A strict-correlation bound on the ground state of two electrons hopping on 12 sites of a face-centred cubic lattice

A finite lattice model has two spin-polarized electrons, at most one per site. With coordinates in units of 1/√2, the sites are A (0,2,0), B (1,2,1), C (2,3,1), D (1,1,2), E (0,2,2), F (1,0,3), G (0,1,3), H (1,2,3), J (0,0,4), K (1,1,4), L (0,2,4), M (2,2,4). The Coulomb pair energy 36/r is rounded to w = 36, 25, 21, 18, 16, 15, 14, 13, 12, 11, 11 at squared distances r² = 1, 2, 3, 4, 5, 6, 7, 8, 9, 10, 11. A trap 7r² around H gives the rounded site energies v = A 35, B 14, C 21, D 7, E 7, F 14, G 7, H 0, J 21, K 7, L 7, M 7. With n_i counting the particles on site i, the Hamiltonian is Ĥ = T + Σ v_i n_i + W, where W is the total repulsion and T hops with amplitude −t = −2 along the bonds AB, BC, BD, BE, DE, DF, DG, DH, EG, EH, FG, FJ, FK, GH, GJ, GK, GL, HK, HL, HM, JK, KL, KM. E₀ is its lowest eigenvalue.

Bounds are rounded outwards (lower ones down, upper ones up). Gaps come from the printed numbers.

The pair energies are
   B  C  D  E  F  G  H  J  K  L  M
A 36 21 21 25 14 16 16 11 12 13 11
B    36 36 36 18 21 25 14 16 16 16
C       21 21 14 15 21 11 14 14 16
D          36 36 36 36 21 25 21 21
E             21 36 36 18 21 25 18
F                36 25 36 36 21 21
G                   36 36 36 36 21
H                      21 36 36 36
J                         36 25 18
K                            36 36
L                               25

Upper bounds. Without hopping, the best configuration (list of occupied sites) is EM, with repulsion 18 and site energy 14, so E₀ ≤ 32. A trial vector from diagonalizing 66 states gives E₀ ≤ 25.57, with ⟨n⟩ = A 0.002, B 0.19, C 0.01, D 0.24, E 0.41, F 0.02, G 0.12, H 0.12, J 0.01, K 0.27, L 0.09, M 0.52. Gaps are relative to the 6.43 that hopping gains.

Lower bounds. For any potential u, Ĥ = (T + Σ (v_i + u_i) n_i) + (W − Σ u_i n_i). The first part describes free fermions, and is at least the sum of its lowest filled levels, which are rounded down here. The second is classical, and is at least its minimum over the 66 configurations.
1. Take u = 0. The filled levels sum to −4.30 + 3.91 = −0.39. The classical minimum is 11, at AJ (tied with AM and CJ). So E₀ ≥ 10.61 (gap 233%).
2. Take u = −v, which leaves bare hopping. The filled levels sum to −9.51 − 4.43 = −13.94. The classical minimum is 18 + 14 = 32, at EM. So E₀ ≥ 18.06 (gap 117%).
3. Take the mean field of the trial occupations, Σ_{j≠i} w_ij ⟨n_j⟩, rounded and shifted: u = (2, 9, 4, 16, 7, 16, 22, 30, 9, 14, 16, 0). The filled levels sum to 6.43 + 12.07 = 18.50. The classical minimum is 25 − 46 = −21, at FH. So E₀ ≥ −2.50 (gap 437%).
4. Maximize over u, which is Kohn–Sham theory with the strictly correlated functional, and round: u = (0, 9, 5, 17, 14, 9, 17, 24, 5, 15, 12, 12). The filled levels sum to 13.09 + 17.77 = 30.86. The classical minimum is 16 − 24 = −8, at AH (tied with 10 others). So E₀ ≥ 22.86 (gap 42%).

Before u is rounded, mixtures of the free ground states and of the classical minima share one density, A 0.002, B 0.16, C 0.01, D 0.21, E 0.35, F 0.07, G 0.18, H 0.15, J 0.03, K 0.27, L 0.21, M 0.38 (uncertified; rounding makes them total 2.02). The determinant of the filled levels is itself a trial state, with energy at most 27.5. The gap of 2.71 has two sources: the trial vector lies 1.14 above step 4's sum of levels and 1.57 above its classical minimum. Eight of the vector's likeliest configurations are
configuration | repulsion W | Σu | W − Σu above its minimum | probability
EM | 18 | 26 | 0 | 0.226
EK | 21 | 29 | 0 | 0.125
DM | 21 | 29 | 0 | 0.118
GM | 21 | 29 | 0 | 0.084
BK | 16 | 24 | 0 | 0.063
DK | 25 | 32 | 1 | 0.058
BM | 16 | 21 | 3 | 0.051
DL | 21 | 29 | 0 | 0.035

Changing the hopping, with u optimized anew and each gap relative to that hopping's gain:
t | E₀ ≥, with u = 0 | E₀ ≥, best u | E₀ ≤ | gap
1 | 14.8 | 28.89 | 30.26 | 79%
2 | 10.6 | 22.86 | 25.57 | 42%
8 | −27.4 | −16.93 | −13.30 | 8.0%
20 | −109.3 | −99.55 | −95.92 | 2.8%
80 | −525.9 | −516.79 | −513.11 | 0.68%